A moment bootstrap for the extended Hubbard model of polythienoacene

An infinite chain of C2S units is modelled by one π orbital on each of the sites A, B (carbon); C (sulfur). Each cell's bonds, with the far end's cell offset in brackets, are of three types:
  α: A–B, with t = 2.6
  β: B–A(1), with t = 2.2
  γ: A–C, C–B(1), with t = 1.7
Coordination numbers are 3 for A and B, and 2 for C.

  H = Σ_bonds [−t T_ij + V q_i q_j] + Σ_sites (U/2) q_i²,

with T_ij = Σ_σ (c†_iσ c_jσ + h.c.) and q_i = n_i − Z_i. Here V = 4 and U = 10; Z = 1 on A and B; Z = 2 on C. Energies are in eV. There are n = 4/3 electrons per site, or 4 per cell, and e is the ground-state energy per site. Which families of operators raise the lower bound on e most?

Bounds on e are rounded outwards (lower ones down, upper ones up). Gaps and percentages come from the rounded bounds.

For any operators O_a, the matrix ⟨O_a† O_b⟩ is positive semidefinite. The expectation values (moments) of a ground state averaged over the symmetries of H obey this. So the least energy of all symmetric moments that do, and that have the given density, is a lower bound, which a sum of squares certifies. Sites are named by position, so B1 is site B of cell 1. The equations of motion
  [c↑(A1), H] = −2.2 c↑(B0) + 10(n↓(A1) − ½) c↑(A1) − 2.6 c↑(B1) − 1.7 c↑(C1) + 4 [q(B0) + q(B1) + q(C1)] c↑(A1),
  [c↑(C0), H] = −1.7 [c↑(A0) + c↑(B1)] − 10 c↑(C0) + 10(n↓(C0) − ½) c↑(C0) + 4 [q(A0) + q(B1)] c↑(C0)
suggest which O to try.

Positive density matrices on single bonds, kept throughout, give e ≥ −3.3404. At that optimum the amplitudes g = ⟨c†_i↑ c_j↑⟩ around site A have Σg² = 2 × 0.450² + 0.189² ≈ 0.441, above Pauli's limit ⟨n↑⟩(1 − ⟨n↑⟩) = 0.545 × 0.455 ≈ 0.248. Operators are taken from windows: those of radius 0 to 2, counted in bonds, around the site A0 hold 1, 4 and 9 sites. Taking as O every c_i and c†_i in the largest window gives −2.4986. That optimum has Σg² = 0.347² + 0.284² + 0.141² ≈ 0.221. The site is empty, spin up, spin down or doubly occupied with probabilities 0.067, 0.3995, 0.3995 and 0.134, for which Cauchy–Schwarz allows 0.3995(√0.067 + √0.134)² ≈ 0.156, so no state has these moments. Adding b_iσ = (2n_i,−σ − 1)c_iσ gives −2.2978. With windows of radius 0, 1 and 2 this bound is −3.3404, −2.5233 and −2.2978.

Upper bounds come from trial states. Uncorrelated sites, filled at random so as to minimize just the on-site terms, have energy 0. A Hartree–Fock state (local spins up to 0.23, hardly any net spin) gives e ≤ −1.3460. Matrix-product states of bond dimension 16, 40 and 100 give e ≤ −1.5512, −1.5646 and −1.5651. A gap is the distance from a lower bound to −1.5651, relative to the energy 1.5651 gained over the uncorrelated sites.

Each round now tries every remaining family and keeps the best. One-site operators fill the window of radius 2, and the others that of radius 1, which has 3 bonds. Here a pair i, j is a bond; l is two bonds from i; ñ_i = n_i − 1; S is the spin. Adjoints and all spin components are included. The 3-site ρ is the density matrix of the sites A0 B0 A1, A0 B0 C0, B0 A1 C1 and A0 C0 B1. A ground state also has ⟨[H, O]⟩ = 0, which is tried for number-conserving O of low degree whose equation needs no new moments. Each entry is the rise of the rounded lower bound, in percent of the distance 0.7327 from −2.2978 to the upper bound, and 0 stands for anything under 0.05.
family | new moments at first | round 1 | round 2 | round 3 | round 4 | round 5 | round 6
{n_i, n_i², S_i, c†_i c_j} | 112 | 49.1 | 12.6 | 0.1 | 0.8 | 1.1 | 0.5
{c_i c_i, c_i c_j} | 34 | 0.1 | 0 | 0 | 0 | 0 | 0
ñ_i c_j | 74 | 50.1 | kept | kept | kept | kept | kept
S_i c_j | 74 | 15.1 | 11.2 | 3.4 | kept | kept | kept
c†_i c_j c_j | 71 | 1.3 | 4.3 | 1.0 | 1.7 | 1.9 | kept
S_i S_j | 6 | 0 | 0 | 0 | 0 | 0 | 0
S_i b_j | 74 | 9.4 | 5.5 | 2.6 | 1.4 | 1.9 | 0.7
ñ_i c_l | 93 | 0 | 18.2 | kept | kept | kept | kept
S_i c_l | 95 | 0.6 | 0.6 | 0.5 | 1.2 | 0.9 | 1.0
S_i S_l | 9 | 0 | 0 | 0 | 0 | 0 | 0
3-site ρ | 269 | 40.5 | 16.6 | 2.3 | 2.0 | kept | kept
⟨[H, O]⟩ = 0 | 0 | no equations | 1.2 | 0.2 | 0.1 | 0.2 | 0.3
Once ñ_i c_j is in, the gain from ñ_i c_l grows from 0% to 18.2%. Once ñ_i c_j is in, the gain from c†_i c_j c_j grows from 1.3% to 4.3%. Most of what {n_i, n_i², S_i, c†_i c_j} offered in round 1 is also supplied by ñ_i c_j.

In the ladder each row adds to those above it. The last columns are some uncertified means at one optimum. Sums and limits use their unrounded values.
added | moments | largest matrix | seconds for this solve alone | lower bound | gap | q_i² on A and B | T_ij on α | q_i q_j on α | T_ij on β | q_i q_j on γ | Σg² | its Cauchy–Schwarz limit
bonds only | 30 | 4 | <0.1 | −3.3404 | 113% | 0.435 | 1.801 | −0.346 | 1.801 | −0.161 | 0.441 | 0.243
c_i | 42 | 9 | 0.1 | −2.4986 | 60% | 0.201 | 1.387 | −0.134 | 1.138 | −0.134 | 0.221 | 0.156
b_i | 73 | 18 | 0.1 | −2.2978 | 47% | 0.425 | 1.312 | −0.303 | 1.076 | −0.236 | 0.208 | 0.239
ñ_i c_j | 147 | 24 | 0.1 | −1.9308 | 23% | 0.412 | 1.197 | −0.286 | 1.019 | −0.152 | 0.178 | 0.239
ñ_i c_l | 228 | 30 | 0.2 | −1.7972 | 15% | 0.362 | 1.233 | −0.219 | 1.014 | −0.100 | 0.179 | 0.228
S_i c_j | 314 | 36 | 0.3 | −1.7723 | 13% | 0.375 | 1.240 | −0.222 | 1.013 | −0.101 | 0.180 | 0.232
3-site ρ | 488 | 36 | 0.8 | −1.7580 | 12% | 0.378 | 1.258 | −0.224 | 1.021 | −0.099 | 0.183 | 0.232
c†_i c_j c_j | 531 | 42 | 0.9 | −1.7440 | 11% | 0.381 | 1.256 | −0.224 | 1.020 | −0.098 | 0.183 | 0.233
S_i c_l | 617 | 48 | 1 | −1.7365 | 11% | 0.383 | 1.258 | −0.227 | 1.014 | −0.097 | 0.182 | 0.234
all the others at once | 790 | 54 | 2 | −1.7239 | 10% | 0.392 | 1.274 | −0.229 | 1.048 | −0.084 | 0.188 | 0.236
A spin with three neighbours has Σ_j S_i·S_j ≥ −1.25. In the row 'c_i', site A holds a spin with probability 0.799, which allows −0.999, yet the sum is −1.016. The later rows respect this to 0.01 at that site.

From the bound −1.7365 after round 6, leaving out c_i costs 0.2018; ñ_i c_j costs 0.1691; b_i costs 0.0661; S_i c_j costs 0.0230; ñ_i c_l costs 0.0212; c†_i c_j c_j costs 0.0149; 3-site ρ costs 0.0119; S_i c_l costs 0.0075.

The gap 0.1588 of the best bound splits among the terms of H by the difference of their uncertified means:
term | coefficient per site | mean in the bound | in the best trial state | part of the gap
q_i² on A and B | 10/3 | 0.39204 | 0.36026 | −0.1059
q_i² on C | 5/3 | 0.14028 | 0.13334 | −0.0116
T_ij on α bonds | −13/15 | 1.27365 | 1.46009 | −0.1616
q_i q_j on α bonds | 4/3 | −0.22934 | −0.21981 | 0.0127
T_ij on β bonds | −11/15 | 1.04774 | 0.72061 | 0.2399
q_i q_j on β bonds | 4/3 | −0.19636 | −0.10535 | 0.1213
T_ij on γ bonds | −17/15 | 0.53029 | 0.52537 | 0.0056
q_i q_j on γ bonds | 8/3 | −0.08387 | −0.06202 | 0.0583
These approximate parts add up to 0.1587.

Result: −1.7239 ≤ e ≤ −1.5651 eV, a gap of 10%. The best mean-field energy found, −1.3460, is too high by 0.2191 to 0.3779.